The 4dσ level of CH⁶⁺ at R = 8 bohr

An electron in ℝ³ has H = −½Δ − 6/r_A − 1/r_B in atomic units, with A and B fixed 8 apart. In ξ = (r_A+r_B)/8 and η = (r_B−r_A)/8, 4dσ has axial angular momentum m = 0, one node in ξ and 2 nodes in η. We enclose the 4dσ eigenvalue E.

Bounds are rounded outwards (lower ones down, upper ones up). Gaps and percentages come from the printed numbers, unless stated otherwise.

At R = 0 the level is the 4d state of charge 7, at −49/32. 2sσ, 3pσ and 4dσ never cross, so at large R they end at −9/2 (n = 2 on A), −2 (n = 3 on A) and −9/8 (n = 4 on A), 4dσ with parabolic numbers n₁ = 1, n₂ = 2. The multipole series −9/8 − 1/R − 1/R² + 2/R³ estimates −1.26172, without proof.

With E = −(1/32)p², 2r_Ar_B(H−E) splits into
X = −∂(ξ²−1)∂ + p²(ξ²−1) − 56ξ on ξ > 1 and Y = −∂(1−η²)∂ + p²(1−η²) − 40η on |η| < 1.
Let α be X's second eigenvalue, and β Y's third. Both grow with p, and they cancel at the p of 4dσ. So any p and λ with α ≥ λ ≥ −β prove E ≥ −(1/32)p², and the reverse inequalities prove the reverse.

For a lower bound take p = 6.45 and λ = −26, and put ν = 56/2p = 560/129 and x = 12.9(ξ−1). Expand in Laguerre functions, f = e^(−x/2) Σ cₖLₖ(x). X is the diagonal 25.8(k+1/2) − ν(ν−1) − 56, plus D†D with D = x d/dx + x/2 − 431/129. D†D is a sum of squares that link neighbouring k. Dropping the squares that reach k ≥ 3 can only lower X + 26. It leaves a diagonal tail ≥ 45.7 and this form, exact in the proof and rounded here:
−31.60c₀² − 5.804c₁² + 20.00c₂² + (3.341c₀ + c₁)² + (2.341c₁ + 2c₂)².
Gaussian elimination, here and below on the exact form, gives the pivots −20.4 (c₀), 1.22 (c₁), 6.07 (c₂). Each negative one counts an eigenvalue under λ, and with one negative pivot, α ≥ −26.

On series Σ (2l+1)uₗPₗ(η) of Legendre polynomials, Y − 26 has the form Σ [(2l+1)(l²+l−66)uₗ² + 40(l+1)(uₗ−uₗ₊₁)² + 41.6025(l+1)(l+2)(uₗ−uₗ₊₂)²/(2l+3)]. Dropping the squares that reach l ≥ 10 leaves a tail ≥ 44 and this symmetric 10×10 band matrix:
l | diagonal | to l+1 | to l+2 | pivot
0 | 1.735 | −40 | −27.74 | 1.74
1 | −22.08 | −80 | −49.92 | −944
2 | −0.9464 | −120 | −71.32 | 104
3 | 44.37 | −160 | −92.45 | −17.7
4 | 130.8 | −200 | −113.5 | 2725
5 | 270.9 | −240 | −134.4 | 436
6 | 476.8 | −280 | −155.3 | 379
7 | 760.6 | −320 | −176.2 | 411
8 | 937.3 | −360 | – | 359
9 | 992.2 | – | – | 50.3
With 2 negative pivots, β ≥ 26 and E ≥ −(1/32)(6.45)² ≥ −1.301.

For an upper bound keep every square, but set the coefficients with k ≥ 3 or l ≥ 10 to zero, which can only raise α and β. At p = 6.32, λ = −26.5 and ν = 350/79, X + 26.5 gives
−32.06c₀² − 6.778c₁² + 18.50c₂² + (3.430c₀ + c₁)² + (2.430c₁ + 2c₂)² + (1.430c₂)²,
with pivots −20.3 (c₀), 0.709 (c₁), −8.78 (c₂), so α < −26.5. Y − 26.5 gives Σ [(2l+1)(l²+l−66.5)uₗ² + 40(l+1)(uₗ−uₗ₊₁)² + 39.9424(l+1)(l+2)(uₗ−uₗ₊₂)²/(2l+3)]:
l | diagonal | to l+1 | to l+2 | pivot
0 | 0.1283 | −40 | −26.63 | 0.128
1 | −25.57 | −80 | −47.93 | −12500
2 | −7.399 | −120 | −68.47 | 88.1
3 | 35.19 | −160 | −88.76 | −52.2
4 | 118.9 | −200 | −108.9 | 1063
5 | 256.3 | −240 | −129.0 | 374
6 | 459.6 | −280 | −149.1 | 318
7 | 740.7 | −320 | −169.2 | 297
8 | 1112 | −360 | – | 244
9 | 1585 | – | – | −172
With 3 negative pivots, β < 26.5 and E < −1.248.

Keeping N Laguerre and L Legendre terms, and tuning p, gives these bounds on E. The spreads are the distances between the two bounds on α, and on β, at the true p.
N | L | α spread | β spread | lower | upper | gap/(−E) | time
0 | 0 | – | – | −7.28 | none | – | 6 ms
3 | 4 | 0.07 | 57 | −4.06 | −0.78 | 260% | 8 ms
3 | 6 | 0.07 | 36 | −2.41 | −1.02 | 110% | 9 ms
3 | 8 | 0.07 | 7 | −1.39 | −1.20 | 15% | 9 ms
3 | 10 | 0.07 | 1 | −1.290 | −1.255 | 2.8% | 8 ms
3 | 12 | 0.07 | 0.04 | −1.2635 | −1.2605 | 0.24% | 8 ms
4 | 14 | 4×10⁻⁵ | 0.0005 | −1.261025 | −1.261011 | 0.0011% | 10 ms
4 | 16 | 4×10⁻⁵ | 3×10⁻⁶ | −1.2610134 | −1.2610123 | 8.7×10⁻⁵% | 8 ms
5 | 16 | 3×10⁻⁸ | 3×10⁻⁶ | −1.261012579 | −1.261012504 | 5.9×10⁻⁶% | 9 ms
The first row, with no squares, solves 6p + 28/p − 784/p² = 90. With long cuts but one whole group of squares omitted, the bound is −2.99 without p²(1−η²) (137% too low), −2.45 without 40(1−η) (94% too low) and −1.41 without D†D (12% too low). The estimate −1.26172 was 0.056% too low.

Uncertified, the eigenfunctions of X and Y for 4dσ have ⟨ξ⟩ = 1.272, ⟨ξ²⟩ = 1.664, ⟨η⟩ = 0.589 and ⟨η²⟩ = 0.420. So ⟨1/r_A⟩ = (1/4)(1.272 + 0.589)/(1.664 − 0.420) = 0.374, ⟨1/r_B⟩ = (1/4)(1.272 − 0.589)/(1.664 − 0.420) = 0.137. Their unrounded values give ⟨−½Δ⟩ = 1.12 and, by the virial theorem, dE/dR = 0.018.

Going through the components of 4d, cuts that reach a gap of 0.01% before rounding give:
level | ξ, η nodes | p | N | L | E
4dσ | 1, 2 | 6.4 | 4 | 13 | [−1.2612, −1.2609]
4dπ | 1, 1 | 6.3 | 4 | 12 | [−1.2448, −1.2446]
4dδ | 1, 0 | 6.3 | 4 | 10 | [−1.2328, −1.2327]
This proves 4dσ < 4dπ < 4dδ.